16 + 1 unequal charges on the sphere S³ with the Yukawa repulsion exp(−2r)/r

17 classical particles lie on the unit sphere in ℝ⁴: 16 of kind A with charge q = 1 and 1 of kind B with charge q = 3. A pair at chord distance r has the energy qq′ times exp(−2r)/r. Enclose the lowest total energy E₀.

Bounds are rounded outwards (lower ones down, upper ones up). Unless stated otherwise, gaps come from the printed bounds.

Write exp(−2r)/r as f(t), with t = x·y = 1 − r²/2. The zonal polynomials of S³ are P₁ = t, P₂ = (4t² − 1)/3, P₃ = 2t³ − t, P₄ = (16t⁴ − 12t² + 1)/5, … By the addition theorem, Σ_ij z_i z_j P_k(t_ij) ≥ 0 for any weights z.

First take z = q. Then any h = Σ c_k P_k ≤ f with c₁, c₂, … ≥ 0 gives E₀ ≥ [361c₀ − 25h(1)]/2, as Σq = 19 and Σq² = 25. That is the Delsarte–Yudin problem for M = 361/25 ≈ 14.44 equal particles. If their low multipoles vanished, a particle's partners would have Σ t^j = M⟨t^j⟩ − 1, with the uniform average ⟨t^j⟩, that is −1, 2.61, −1, 0.805, −1, … The best h of degree m touches f at the nodes t of their Gauss or Radau rule, with weights w, and proves 12.5 Σ w f. The table uses the unrounded t and w.
m | t (w) | f(t) | lower bound
1 | −0.074 (13.44) | 0.03636 | 6.10
2 | −1 (2.43), 0.129 (11.01) | 0.009158, 0.05413 | 7.73
3 | −0.601 (5.44), 0.284 (8) | 0.01559, 0.07624 | 8.686
4 | −1 (0.15), −0.577 (5.42), 0.289 (7.87) | 0.009158, 0.01615, 0.07722 | 8.709

A single h touches f at the same t for all pairs, whatever their charges. Instead give pairs of the kinds a and b their own h_ab = c_ab + Σ G_k[a, b] P_k ≤ f. If the matrices G_k are positive semidefinite, each multipole term T_k = ½ Σ_ij q_i q_j G_k[a_i, a_j] P_k(t_ij) is nonnegative, and E is a constant plus Σ_pairs qq′(f − h_ab) + Σ T_k. A certificate of degree 4, checked in interval arithmetic, is
h_AA = 0.079967 + 0.15255 P₁ + 0.1345 P₂ + 0.07536 P₃ + 0.0226 P₄
h_AB = 0.066673 + 0.11144 P₁ + 0.07587 P₂ + 0.02576 P₃ − 0.00109 P₄
The lone B has no pair of its own, and G_k[B, B] = 0.08141, 0.0428, 0.00881, 0.00006. The G_k pass an exact positivity test, with determinants 2.2×10⁻⁷, 3.4×10⁻⁷, 3.4×10⁻⁷, 1.7×10⁻⁷. The constant is qq′c_ab for each pair, less ½q² Σ_k G_k[a, a] for each particle:
E₀ ≥ 120 × 0.079967 + 48 × 0.066673 − 8 × 0.38501 − 4.5 × 0.13308 = 9.117404.

Semidefinite programs give the best certificates. The middle columns are the dual optimum's nearest shell with at least 0.05 partners, as t (partners), and are uncertified.
degree | A around A | A around B | lower bound | seconds
1 | −0.044 (15) | −0.147 (16) | 6.15 | 0.06
2 | 0.176 (12.19) | 0.012 (13.49) | 7.84 | 0.08
4 | 0.387 (7.63) | 0.153 (10.3) | 9.1183 | 0.1
5 | 0.387 (7.63) | 0.153 (10.3) | 9.1183 | 0.2
9 | 0.388 (7.6) | 0.15 (10.35) | 9.1210 | 0.3
16 | 0.388 (7.6) | 0.15 (10.35) | 9.1210 | 0.6

The best of 800 numerical descents has its nearest pairs in these ranges (up to four in a row).
pairs | t (partners) | energy of all such pairs
A around A | 0.52 to 0.28 (6.75), 0.14 to 0.13 (0.75), −0.04 to −0.08 (0.38), −0.2 to −0.22 (1.25) | 7.18114
A around B | 0.24 (2), 0.17 to 0.11 (8), −0.5 (2), −0.66 (2) | 2.02422
So 9.1210 ≤ E₀ ≤ 9.2054. Relative to the upper bound, the gap is 5.4% with a single h of degree 4, and with matrices 33% at degree 1, 15% at 2, 0.95% at 4, 0.95% at 5, 0.92% at 9 and 0.92% at 16.

From unrounded values, the last gap comes from f − h on AA pairs (66%), T₇ (9%), T₄ (8%), f − h on AB pairs (8%) and other terms, each no larger (9% in all). In the degree-16 certificate, the top eigenvectors of G₁, G₂, …, times the charges, weight a B 2.21, 1.69, 1.05, −0.2 times as much as an A, against the charge ratio 3.